Quantum bond vibrations in an acyclic C₁₃H₁₅ skeleton

In a Su–Schrieffer–Heeger model without Coulomb terms, 13 π electrons in all, each of spin ½, move on 13 carbon atoms, bonded along 1–2–3–4–5–6–7–8–9–10–11, 5–12–13. The one-electron matrix h has −t on each of the 12 bonds, and each t is the coordinate of its own untruncated oscillator, with the potential (t − 1)²/κ and the quantum ω. In units of an unstrained bond's hopping, κ = 0.4 and ω = 0.2. Enclose the ground energy E, counted from the free oscillators' zero-point energy.

Bounds are rounded outwards (lower ones down, upper ones up), and both terms of a bond's energy are rounded so as to lower it. The tables' gaps come from the printed numbers.

At t = 1, det(x + h) = x(x¹² − 12x¹⁰ + 54x⁸ − 114x⁶ + 115x⁴ − 50x² + 7). The occupied Hückel levels are −2.082, −1.761, −1.508, −1.186, −0.791, −0.510, 0, the last singly, which before rounding give −15.675. A Lewis structure that doubles 2–3, 4–5, 6–7, 8–9, 10–11, 12–13, at t = 1.4, gives E ≤ −6·2.4 = −14.4.

At any geometry the electrons' energy is at least −tr|X|, with X = h − μ, and tr|X| ≤ tr(A + XA⁻¹X)/2 for every matrix A > 0. That is quadratic in the t's, so H lies above a set of softened harmonic oscillators. For μ = 0 and a diagonal A, each atom adds −A/2. A bond gains −ct², with c the mean of 1/A on its two atoms, and its ground energy is −c/(1 − κc) + (ω/2)(√(1 − κc) − 1).
A = 1.8, as in McClelland's bound, gives E ≥ −13·0.9 − 12(0.7143 + 0.0119) = −20.4144. Better, take A = 1.4 on the three atoms with one bond, 1.8 on the nine atoms with two bonds and 2.2 on the one atom with three bonds:
three bonds of type 1–2: c = 40/63, 1 − κc = 47/63, energy −0.8511 − 0.0137
six bonds of type 2–2: c = 5/9, 1 − κc = 7/9, energy −0.7143 − 0.0119
three bonds of type 2–3: c = 50/99, 1 − κc = 79/99, energy −0.633 − 0.0107
So E ≥ −(3·1.4 + 9·1.8 + 1·2.2)/2 − 3·0.8648 − 6·0.7262 − 3·0.6437 = −20.1827.

From above, relaxing the bonds to t = 1 + κp, with p the bond order, moves the levels to −2.57, −2.21, −1.91, −1.52, −1.08, −0.71, 0, at an elastic cost of 2.172. From the unrounded levels, that determinant gives E ≤ −17.831, and mixing in states with one phonon and one electron–hole pair gives E ≤ −17.881 (20 ms). The tables give upper minus lower bound relative to the upper bound's gain over Hückel, here 2.206. The choice A = |X|, with μ at the Fermi level, makes the inequality exact at one geometry, but here μ lies on the half-filled level, so |X| is singular. The first two rows are worked above, and the last bound is a separate certificate with a full matrix A.
A | E ≥ | gap
a number | −20.4144 | 115%
by number of bonds | −20.1827 | 104%
optimized (8 ms) | −18.215 | 15%

The optimized A leaves frequencies of 0.65, 0.67, 0.68, 0.70, 0.70, 0.72, 0.84, 0.86, 0.87, 0.88, 0.89, 0.89 times ω. Against the determinant it loses 0.384, 31% of that in the potential's minimum and 69% in zero-point energy, while the phonon admixture gains 0.050. Uncertified:
bonds | relaxed t | mean t in the lower bound
1–2, 12–13 | 1.35 | 1.35
2–3, 9–10 | 1.19 | 1.19
3–4 | 1.30 | 1.30
4–5 | 1.21 | 1.21
5–6 | 1.23 | 1.23
5–12 | 1.17 | 1.17
6–7 | 1.28 | 1.27
7–8 | 1.22 | 1.22
8–9 | 1.30 | 1.29
10–11 | 1.35 | 1.34

one change | range of relaxed t | E ≥, optimized A | E ≤ | gap
ω = 0.03 | as above | −17.951 | −17.839 | 5.2%
ω = 0.3 | as above | −18.343 | −17.902 | 20%
ω = 0.5 | as above | −18.577 | −17.939 | 28%
ω = 1 | as above | −19.104 | −18.009 | 47%
κ = 0.1 | 1.05 to 1.09 | −16.358 | −16.226 | 24%
κ = 0.2 | 1.09 to 1.18 | −16.985 | −16.777 | 19%
κ = 0.3 | 1.13 to 1.26 | −17.602 | −17.329 | 17%
κ = 1.2 | 1.45 to 2.10 | −23.073 | −22.335 | 11%
κ = 1.5 | 1.52 to 2.40 | −24.903 | −24.024 | 11%